Weighted clusters for the spin-1/2 ring-exchange model on the triangle-decorated martini lattice, J = (0.8, 0.5, 0.2, 0.5, 1), K = 0.1

Spins 1/2 sit on the infinite martini lattice with an extra site joined to both ends of every bond. Its 2D cell has ten sites (A1 to A3, B, C1 to C3, D1 to D3), and B(0,−1) is B shifted by (0,−1) cells. Each cell's 18 bonds form five symmetry classes:
class 1, J₁ = 0.8: A1–A2, A1–A3, A2–A3 (original bonds, making triangles)
class 2, J₂ = 0.5: A1–C1, A1–C3, A2–C1, A2–C2, A3–C2, A3–C3 (making hexagons)
class 3, J₃ = 0.2: A1–B(0,−1), A2–B, A3–B(−1,0) (original bonds, making three-arm stars)
class 4, J₄ = 0.5: A1–D3(0,−1), A2–D1, A3–D2 (making dimers)
class 5, J₅ = 1: B–D1, B–D2(1,0), B–D3 (making three-arm stars)
H = Σ J Sᵢ·Sⱼ + K Σ R counts each bond once, with K = 0.1 and ħ = 1. Each cell has a term R on the rings A1–A2–A3–C3, A1–A2–C2–A3 and A1–A3–A2–C1. It is the cyclic permutation of the four spins plus its inverse. Bound the ground-state energy per site, e.

Bounds are rounded outwards (lower ones down, upper ones up). Gaps and percentages come from the printed numbers.

Let c₁, c₂, c₃, c₄, c₅ be the means of ⟨S·S⟩ over each class and r that of ⟨R⟩ over the rings. Then e = 0.24 c₁ + 0.3 c₂ + 0.06 c₃ + 0.15 c₄ + 0.3 c₅ + 0.03 r. One bond has S·S = −3/4, 1/4 at total spin 0, 1, with levels −0.6, 0.2 in class 1; −0.375, 0.125 in classes 2 and 4; −0.15, 0.05 in class 3; −0.75, 0.25 in class 5. R lies between −2 and 2. Term by term, e ≥ −(3/10) × 0.6 − (9/10) × 0.375 − (3/10) × 0.15 − (3/10) × 0.75 − (3/10) × 0.2 = −0.8475.

Any state bounds e from above. These repeat a unit along the given cell vectors, perhaps with commuting or disjoint gates on top, so that interval arithmetic can evaluate them on the infinite lattice.
optimized unit | repeated by | e ≤
20 unentangled spins | (1,0) (1,−2) | −0.1590
one 10-site cluster | (1,0) (0,1) | −0.2871
two 10-site clusters joined by four 4-site gates | (1,0) (1,−2) | −0.2925

For Anderson's cluster bound, spread one cell's total couplings, 2.4 for c₁, 3 for c₂, 0.6 for c₃, 1.5 for c₄, 3 for c₅ and 0.3 for r, over the matching terms in a cluster, to make an operator W. Averaged over its symmetry copies, ⟨W⟩ = 10e in the ground state, so e ≥ λ/10 for its lowest eigenvalue λ. The weights can be tuned, and other terms added with weights that cancel over equivalent places, since neither changes that average. These are five of 35 clusters tried with tuned weights, each the best trade-off of bound and simplicity in its size range, except III, picked as a weaker contrast:
I, a class-2 bond with its five neighbours and one further site: A1, C1, A2, A3, C3, D3(0,−1), B(0,−1), D2(1,−1)
II, A1 with its six neighbours and two further sites: A1, B(0,−1), D3(0,−1), A2, A3, C1, C3, D1(0,−1), D2(1,−1)
III, a class-1 triangle with its nine neighbours: A1, A2, A3, C1, C2, C3, D1, D2, D3(0,−1), B, B(−1,0), B(0,−1)
IV, a class-2 bond with its five neighbours and six further sites: A1, C1, A2, A3, C3, D3(0,−1), B(0,−1), C2, D1, B, D2(1,−1), A3(1,−1), D1(0,−1)
V, a class-3 bond with eight of its nine neighbours and four further sites: A1, B(0,−1), A2(0,−1), A3(1,−1), D1(0,−1), D2(1,−1), A2, A3, C1, C3, C2(0,−1), C2(1,−1), A3(0,−1), A2(1,−1)

The table has certified lower bounds on e, with the number of free weights in brackets. The gap is from a row's best bound to the best trial state's energy, relative to 0.3000, that state's depth below the infinite-temperature energy 0.0075.
cluster | sites | bonds by class | equal weights | tuned weights | added pair terms | added four-site terms | gap | seconds
I | 8 | 3+4+1+1+2 | −0.3746 | −0.3237 (7) | −0.3237 (12) | −0.3237 (61) | 10% | 0.1
II | 9 | 3+4+1+1+3 | −0.3557 | −0.3027 (3) | −0.3008 (4) | −0.3004 (6) | 2.6% | 0.1
III | 12 | 3+6+3+3+3 | −0.3835 | none free | none free | none free | 30% | 0.1
IV | 13 | 3+6+3+3+4 | −0.3358 | −0.2992 (16) | −0.2972 (45) | not run | 1.6% | 10
V | 14 | 5+8+3+2+2 | −0.3709 | −0.3418 (6) | −0.3381 (17) | not run | 15% | 3
On IV, tuned weights close 85% of the gap from −0.3358 and added pair terms 4.6%. The 9 sites of II beat the 12 of III by 0.0831.

Number the sites of II from 1 to 9. Each row's terms share its weight evenly.
for | terms | equal weight | mean in a ground state of that W | tuned weight
c₁ | 1–4, 1–5 | 1.6 | 0.071 | 1.913
c₁ | 4–5 | 0.8 | −0.288 | 0.487
c₂ | 1–6, 1–7 | 1.5 | −0.086 | 2.438
c₂ | 4–6, 5–7 | 1.5 | −0.641 | 0.562
c₃ | 1–2 | 0.6 | 0.072 | 0.6
c₄ | 1–3 | 1.5 | −0.712 | 1.5
c₅ | 2–3 | 1 | −0.093 | 1.295
c₅ | 2–8, 2–9 | 2 | −0.494 | 1.705
r | 1–4–5–7, 1–5–4–6 | 0.3 | −0.819 | 0.3
Equal weights let c₂ be −0.641 on 4–6 but −0.086 on the equivalent 1–6. Tuning gives these two terms the weights 0.28 and 1.2, and both means become −0.296 in a mixture of the tuned W's lowest states. For total Sᶻ = 1/2, 3/2, 5/2, 7/2, 9/2, W's lowest levels are −3.0263, −3.0263, −3.0256, −1.2990, 3.2250. With these rounded weights, interval Cholesky factorization proves W ≥ −3.0263, so e ≥ −0.3027.

That optimum still tells apart operators that the lattice makes equivalent. Added terms equalize the set below.
added terms | mean beforehand | weight
S·S on 3–8, 3–9 | 0.208 | −0.56
S·S on 8–9 | 0.250 | 0.56
The nine earlier weights are now 1.9, 0.5, 2.41, 0.59, 0.6, 1.5, 1.23, 1.77, 0.3. With this rounding, W ≥ −3.0084, so e ≥ −0.3009, a gain of 0.0018. The table's −0.3008 comes from a separate certificate, with the weights tuned to seven decimals.

The best lower bound is the table's entry for IV with added pair terms, whose certificate isn't printed. So −0.2972 ≤ e ≤ −0.2925, which is 0.1335 to 0.1382 below the unentangled state's −0.1590. Diagonalizing 20 sites with periods (1,0) (1,−2) gives an uncertified −0.2948.
uncertified mean | optimum of cluster IV | best trial state | difference × coefficient in e
c₁ | −0.0252 | 0.0021 | 0.0066
c₂ | −0.3068 | −0.3305 | −0.0071
c₃ | 0.0990 | 0.0703 | −0.0017
c₄ | −0.2954 | −0.2138 | 0.0122
c₅ | −0.4024 | −0.4037 | −0.0004
r | −1.3324 | −1.4974 | −0.0050
The last column adds up to 0.0046, which differs from cluster IV's gap of 0.0047 owing to rounding.

Retuning cluster IV, without added terms, at other values of K gives these bounds, beside some of its uncertified means:
K | e ≥ | r
−0.5 | −0.4164 | 0.97
−0.3 | −0.3589 | 0.94
−0.1 | −0.3050 | 0.83
0.3 | −0.4008 | −1.87
0.5 | −0.5157 | −1.95
0.9 | −0.7518 | −1.98
Used as a trial state at another K, the original ground state has energy e + (0.3 r)(K − 0.1), which can't be below that row's bound. Since e ≤ −0.2925, K = 0.3 gives r ≥ (−0.4008 + 0.2925)/0.06 ≥ −1.805 and K = −0.1 gives r ≤ (−0.3050 + 0.2925)/(−0.06) ≤ 0.209.